Lowest energy at 6 flux quanta per cell in an oblique lattice with plane group p2

A spinless charge in the infinite plane has H = (−i∇ − A)² + V, with

V = 0.1 C₁ − 0.05 C₂
C₁ = cos y
C₂ = cos(x + y)

The coordinates are the phases bᵢ·r of the cell's reciprocal basis, so ∇² = ∂x² + 0.5∂x∂y + 1.5∂y², with energies in units of ħ²b₁²/2m. Reciprocal vectors G = (h, j) have integer entries, and |G|² = h² + 0.5hj + 1.5j². Lengths are in units of 1/b₁. The field B = curl A is uniform, and B times the cell's area is 2π × 6. Bound the bottom E₀ of the spectrum.

Bounds are rounded outwards (lower ones down, upper ones up) unless marked ≈, and the factors exp(−X/2) and √(1 − exp(−X)) below are rounded up. Percentages come from the printed numbers.

The cell's area is 4π²/√1.4375, so B ≈ 1.1449204, and without V the Landau levels are (2n + 1)B. Term by term, V ≥ v = −(0.1×1 + 0.05×1) = −0.15. Hence E₀ ≥ B + v ≥ 0.9949. By the diamagnetic inequality, E₀ is also at least its value with no field, which plane waves put above −0.0038. To mix the two, let K = (−i∇ − A)² ≥ B and write H = 0.9K + (0.1K + V). The bracket is at least the bottom of −0.1∇² + V, which plane waves put above −0.0340. So E₀ ≥ 0.9B − 0.0340 ≥ 0.9964, better than either.

Let P project on the lowest Landau level. It turns a wave exp(iG·r) into exp(−X/2) times a unitary, with X = |G|²/2B. These are the waves of V and V²:

wave | G² | sum of coefficients' sizes ≤ | X | exp(−X/2) ≤
C₁ | 1.5 | 1 | 0.655 | 0.721
C₂ | 3 | 1 | 1.31 | 0.520
C₃ = cos x | 1 | 1 | 0.437 | 0.804
C₄ = cos 2y | 6 | 1 | 2.62 | 0.270
C₅ = cos(x + 2y) | 8 | 1 | 3.49 | 0.175
C₆ = cos(2x + 2y) | 12 | 1 | 5.24 | 0.073

So ‖PVP‖ ≤ 0.1×0.721 + 0.05×0.52 = 0.0981. Each wave leaks out of the level with amplitude √(1 − exp(−X)), so the squared coupling to higher levels is at most (0.1×0.694 + 0.05×0.855)² ≤ 0.0126. It's also at most ‖PV²P‖, and
V² = 0.00625 − 0.005 C₃ + 0.005 C₄ − 0.005 C₅ + 0.00125 C₆
makes that at most 0.00625 + 0.005×0.804 + 0.005×0.27 + 0.005×0.175 + 0.00125×0.073 ≤ 0.0126. The two blocks of H are at least B − 0.0981 ≥ 1.04682 and 3B + v ≥ 3.28476. The 2×2 matrix with that diagonal and squared coupling 0.0126 gives E₀ ≥ 1.0412, the best so far. From above, the level's Gaussian state damps each wave by exp(−X). Centred at (1, 1)π, where C₁ ≈ −1.00 and C₂ ≈ 1.00, it gives E₀ ≤ 1.0795.

The unitaries for (1, 0) and (0, 1) commute up to exp(±2πi × 1/6), so they reduce to 6×6 clock and shift matrices, times phases exp(iθ₁) and exp(iθ₂). Now let P keep N levels. At each θ, Ritz's method gives an upper bound. Any E < (2N + 1)B + v is a lower one if no eigenvalue falls below it on subtracting [PV²P − (PVP)²]/[(2N + 1)B + v − E] (Schur). The best state's energy is stationary in θ, so a grid of half-spacing δ misses it by at most ½Σ|V(G)|(|h| + |j|)²δ² ≈ 0.150δ², an allowance that the lower bounds include.

N | (2N + 1)B + v | E₀ ≥ | E₀ ≤ | width/(B − E₀) | allowance for θ | time
1 | 3.28 | 1.0635 | 1.0650 | 1.9% | 1.4×10⁻⁵ | 0.5 s
2 | 5.57 | 1.06396 | 1.06439 | 0.53% | 1.4×10⁻⁵ | 0.6 s
4 | 10.15 | 1.064000 | 1.064023 | 0.028% | 1.4×10⁻⁵ | 0.7 s
8 | 19.31 | 1.064000 | 1.064015 | 0.019% | 1.4×10⁻⁵ | 1.7 s

So 1.064000 ≤ E₀ ≤ 1.064015, and the lattice lowers the energy by between 0.080905 and 0.080921. The lowest level's upper bound alone finds 99% of the proved 0.080905. At other fields:

flux quanta | B | E₀ | B − E₀
0 | 0 | [−0.0038, −0.0037] | [0.0037, 0.0038]
3 | 0.57246 | [0.5175, 0.5176] | [0.0548, 0.0550]
6 | 1.1449204 | [1.064000, 1.064015] | [0.080905, 0.080921]
12 | 2.28984 | [2.1817, 2.1821] | [0.1077, 0.1082]